Local energies of the cluster chain in a symmetry-breaking field

Each site n ∈ ℤ has a spin ½, with Pauli matrices Xₙ, Yₙ, Zₙ, and

H = Σₙ [−ZₙXₙ₊₁Zₙ₊₂ − 0.5 Zₙ − 1.5 Xₙ].

Bound the ground-state energy per site, e, by Barta's inequality with Jastrow functions.

Bounds are rounded outwards (lower ones down, upper ones and ⟨H⟩ up), but a fraction's decimal after ≈ is rounded to the nearest. Gaps come from the printed bounds.

No off-diagonal element in the z basis is positive. The ground state is then nonnegative, so for any ψ > 0, e is an average of the local energy Hψ/ψ per site over configurations, and at least its minimum.

For ψ = 1 the local energy is −3 on the repeated pattern ↑, −2 on ↓, −2.5 on ↑↓ and −4/3 on ↑↑↓, and a search of all patterns finds nothing lower than −3.

For ψ = Πₙ u^((1/2) Zₙ), lowering Zₙ multiplies ψ by u⁻¹.

pattern | local energy | at u = 11/9
↑ | −0.5 − 2.5u⁻¹ | −2.5455
↓ | 0.5 − 2.5u | −2.5556
↑↓ | −1.25(u⁻¹ + u) | −2.5505
↑↑↓ | −1/6 − (1/3)u⁻¹ − (5/6)u | −1.4579

Each piece of the local energy depends on at most three consecutive spins, so a configuration is a path through overlapping words, and the lowest is a cycle. The table shows a few, including the lowest from a search of them all, the pattern ↓, so e ≥ −23/9 ≈ −2.5556. In units of 1/99, the pieces that depend on a word's last spin and on none later add up to −252 on ↑↑↑, 9 on ↑↑↓, −352 on ↑↓↑, −11 on ↑↓↓, −90 on ↓↑↑, −153 on ↓↑↓, −110 on ↓↓↑, −253 on ↓↓↓. With V equal to 0 on ↑↑, −99 on ↑↓, 0 on ↓↑, 0 on ↓↓, adding V(word without its first spin) − V(word without its last) brings each to −253 or more.

For ψ = Πₙ u^((1/2) Zₙ) v^((1/2) ZₙZₙ₊₂), lowering Zₙ multiplies ψ by u⁻¹ v^(−Zₙ₋₂ − Zₙ₊₂).

pattern | local energy | at u = 9/7, v = 9/8
↑ | −0.5 − 2.5u⁻¹v⁻² | −2.0364
↓ | 0.5 − 2.5uv⁻² | −2.0397
↑↓ | −1.25(u⁻¹v⁻² + uv⁻²) | −2.0380
↑↑↓ | −1/6 − (1/3)u⁻¹ − (5/6)uv² | −1.7820
↑↑↑↓ | −0.25 − 0.25u⁻¹v⁻² − 0.625(u⁻¹v² + uv²) | −2.0359

With words of five spins, the search finds no cycle below the pattern ↓, so e ≥ −257/126 ≈ −2.0397.

A matrix-product state of bond dimension 16 gives e ≤ −1.8895. Each row below optimizes one factor for every product of z components of its type. The factors printed above were simplified, so a row of the same type can do better. A gap is the distance to −1.8895 as a fraction of |e| ≈ 1.8895.

products | factors | e ≥ | gap | some lowest patterns | ⟨H⟩ in ψ | time
one site | 1 | −2.550 | 35% | ↑, ↓ | −1.606 | 0.01 s
pairs, distance ≤ 1 | 2 | −2.550 | 35% | ↑, ↓, ↑↓ | −1.606 | 0.01 s
pairs, distance ≤ 2 | 3 | −2.037 | 7.8% | ↑, ↓, ↑↓ | −1.743 | 0.01 s
pairs, distance ≤ 3 | 4 | −2.037 | 7.8% | ↑, ↓, ↑↓ | −1.743 | 0.01 s
pairs, distance ≤ 4 | 5 | −2.013 | 6.5% | ↑, ↓, ↑↑↓ | −1.745 | 0.01 s
pairs, distance ≤ 5 | 6 | −2.013 | 6.5% | ↑, ↓, ↑↑↓ | −1.746 | 0.01 s
pairs, distance ≤ 6 | 7 | −2.006 | 6.2% | ↓, ↑↑↑↓, ↑↑↑↑↓ | not computed | 0.07 s
degree ≤ 4, distance ≤ 4 | 15 | −1.907 | 0.93% | ↑, ↓, ↑↓ | −1.8848 | 0.04 s
degree ≤ 4, distance ≤ 5 | 26 | −1.903 | 0.71% | ↑, ↓, ↑↓ | −1.8870 | 0.09 s

So local energies and that state give −1.903 ≤ e ≤ −1.8895. The lower bound comes from the optimized factors of the row “degree ≤ 4, distance ≤ 5”, by a separate certificate that is not printed. For comparison, locally translation-invariant density matrices on six spins give e ≥ −1.8975 (0.09 s), a gap of 0.0080, which is 1.7 times narrower than the 0.0135 of local energies. Altogether, with those density matrices, −1.8975 ≤ e ≤ −1.8895.